A wire with three sharp bends

A hard-walled strip of width 1 has mitred corners. Its centre line comes from infinity, turns 90° left at A, runs 2, turns 75° right at B, runs 1.5, turns 90° left at C, and goes on for ever. Bound the eigenvalues λₙ of −∇² below the continuum's edge π².

Bounds are rounded outwards (lower ones down, upper ones up). Gaps and binding energies come from the printed numbers.

Let the two leads start 1/4 beyond the first and last inner corners. Cut each lead off. A hard wall at the cut raises the levels. A Robin wall with the coefficient κ = √(t − ε), where t is that lead's threshold, can only lower any level that lies below the energy ε. With ε at the edge, finite elements (Lehmann–Goerisch from below, Ritz from above) bracket the count:

lead kept, in widths | Robin levels ≥ | hard levels ≤ | count | time
0 | 8.502, 8.824, 10.75 | 9.365, 10.64 | 1 to 2 | 0.4 s
1/2 | 8.732, 9.086, 10.57 | 9.038, 9.724, 11.37 | 2 | 0.6 s
3/2 | 8.845, 9.246, 10.29 | 8.887, 9.365, 10.81 | 2 | 0.2 s

Putting ε at each level gives the lower bounds below, and trial tails that decay at the rate κ give the upper ones. Binding is the edge minus the upper bound.

n | κ | lower | upper | binding/edge | gap/binding
1 | 1.001 | 8.86494 | 8.86571 | 10.2% | 0.077%
2 | 0.7556 | 9.2967 | 9.2981 | 5.79% | 0.24%

So exactly two levels lie below the edge. By the same method, a lone bend has its lowest level in [9.5159, 9.5166] at 75° and [9.1690, 9.1702] at 90°. So by the upper bounds λ₁ binds 1.44 times as strongly as the sharpest bend alone. The table gives the trial probabilities (uncertified).

n | AB | BC | both ends
1 | 30.5% | 36.0% | 33.5%
2 | 25.7% | 14.2% | 60.1%